The dipole moment μ_z of IF from energy bounds alone

IF has a bond of 1.92 Å, with z pointing from I to F. Ĥ is the Coulomb Hamiltonian of 10 electrons (24 more are frozen) in 8 orbitals: 3π⁴ 7σ² 4π⁴ of Hartree–Fock (RHF) in def2-TZVP (whose core potential replaces a further 28 electrons, not counted in the labels), and the span of their 3 most occupied MP2 natural virtuals. Its rounded integrals define a finite-basis problem, not the continuum one. Energies are in mEh, with totals counted from E(RHF) = −396.098 Eh. The Fock levels are 3π −662, 7σ −629, 4π −404, 8σ 262 and 5π 1027. Percentages are uncertified weights of vectors in excitations i → a of the RHF determinant (only the largest are listed).

ψ is the lowest of 326 ¹A₁ states (in C₂v), and A is the dipole moment μ_z, Σqz over all charges q, about the centre of nuclear charge (in D). Operators are projected on these states. Enclose ⟨A⟩ in ψ from the concavity of the lowest energy of Ĥ + λA, using a sharp floor under the second level and these trial states, found anew at each λ in fixed orbitals: configuration interaction truncated by excitation rank. Bounds are rounded outwards. Widths are taken from the printed bounds; other table entries, intermediate steps and diagnostics use unrounded values.

As exceptions, the worked example's bounds on ⟨A⟩, its δ, each λ* and ratios quoted in the text come from the printed numbers. The Ritz bound U is rounded up, and Temple's L down.

Shell by shell, RHF gives 30.707 (frozen electrons) − 4×7.409 (3π) − 2×4.289 (7σ) + 4×1.270 (4π) ≈ −2.43. A's spectrum lies between A₋ = −37.4 and A₊ = 17.4. With ψ as a trial state, the lowest ¹A₁ level of Ĥ + λ(A + 2.4) obeys E₀(λ) ≤ E₀(0) + λ(⟨A⟩ + 2.4). So ⟨A⟩ is enclosed by a Ritz bound U ≥ E₀(0) and Temple's L = E − σ²/(β − E) ≤ E₀(±λ), where E and σ are a trial state's mean energy and spread. β is the second level (at λ = 0, 88% 7σ → 8σ) rounded down, and is proved by an untimed Cholesky factorization after lifting the lowest state. λ is in mEh per D.

CISDT (127 functions) has U = −84.5. At λ = 20, L = −95.85 − 99.648²/(569 + 95.85) ≈ −110.8, so ⟨A⟩ ≥ −2.4 + (−110.8 + 84.5)/20 ≈ −3.8. At λ = −20, L = −100.56 − 121.86²/(521 + 100.56) ≈ −124.5, so ⟨A⟩ ≤ −2.4 + (−84.5 + 124.5)/20 ≈ −0.4.
λ | E | σ | β | L | ⟨A⟩
−100 | −450.0 | 113 | −158 | −494.1 | ≤ 1.7
−50 | −177.7 | 122 | 403 | −203.3 | ≤ 0.0
−20 | −100.6 | 122 | 521 | −124.5 | ≤ −0.4
−10 | −89.1 | 118 | 542 | −111.4 | ≤ 0.3
−5 | −85.9 | 116 | 550 | −107.2 | ≤ 2.2
0 | −84.5 | 113 | 556 | −104.7 | –
5 | −84.8 | 110 | 561 | −103.8 | ≥ −6.3
10 | −86.8 | 107 | 564 | −104.5 | ≥ −4.4
20 | −95.9 | 99.6 | 569 | −110.8 | ≥ −3.8
50 | −161.9 | 76.4 | 438 | −171.7 | ≥ −4.2
100 | −404.0 | 88.5 | 101 | −419.6 | ≥ −5.8

Summed over excited states, the uncertified curvature −E₀″(0) is χ = 2×3.54²/644 (88% 7σ → 8σ) + 2×1.36²/1133 (59% 7σ² → 8σ²) + 2×3.48²/1172 (71% 4π → 5π) + 2×1.36²/1590 (70% 3π → 5π) + … ≈ 0.0678. If the uncertainty δ = U − L(0) = 20.2 and χ stayed constant, ±λ would give a width of 2δ/λ + χλ, which is least, 3.3, at λ* = √(40.4/0.0678) ≈ 24. Of the actual 3.4, rounding aside, about 51% comes from the errors of L, 41% from curvature and the rest from the error of U.

For each trial space, trying round λ in a range set by λ*, the excitation gap and A's spread, and with the width in units of 0.165, the distance from RHF's −2.426 to the uncertified true −2.261:
trial | dimension | ms each | δ | λ* | best λ tried | lower | upper | width
RHF | 1 | <0.1 | 430 | 110 | ±50 | −18 | 15 | 200
CISD | 43 | 0.5 | 28 | 29 | ±20 | −4.8 | −0.1 | 28
CISDT | 127 | 1 | 20 | 24 | ±20 | −3.8 | −0.4 | 21
CISDTQ | 249 | 4 | 1.2 | 5.9 | ±5 | −2.69 | −1.88 | 4.9
CISDTQ5 | 308 | 6 | 0.10 | 1.7 | ±2 | −2.38 | −2.13 | 1.5

From CISDT to CISDTQ5, δ shrinks 200-fold and the width 14-fold. The RHF value, −2.426, is first excluded by CISDTQ5, and that proves that correlation in this space raises ⟨A⟩ by 0.04 to 0.30 D. ⟨A⟩ is negative, as CISD is the first to prove, so that the F end is the negative one. Of the uncertified shift, 0.165, changes of occupation (chiefly 3π −0.030, 7σ −0.035, 4π −0.007, 8σ +0.037 and 5π +0.035) supply 0.107. The other 0.058 is off-diagonal, A_pq times the density matrix, with its largest terms from 7σ–8σ (2×3.50×0.00857 ≈ 0.060), 4π–5π (4×1.88×(−0.00655) ≈ −0.049) and 3π–4π (4×1.77×0.00559 ≈ 0.040).

Varying I–F, with new orbitals but λ kept near its best value above, CISDTQ5 gives:
I–F | RHF value | β − U | δ | λ | lower | upper
1.70 Å | −1.17 | 712 | 0.049 | ±1 | −1.20 | −1.03
1.92 Å | −2.43 | 643 | 0.10 | ±2 | −2.38 | −2.13
2.20 Å | −3.78 | 493 | 0.21 | ±2 | −3.51 | −3.10
2.60 Å | −5.4 | 267 | 0.60 | ±2 | −4.37 | −3.44
3.10 Å | −7.07 | 112 | 2.4 | ±5 | −4.0 | −1.7

So ⟨A⟩ falls at each step up to 2.20 Å.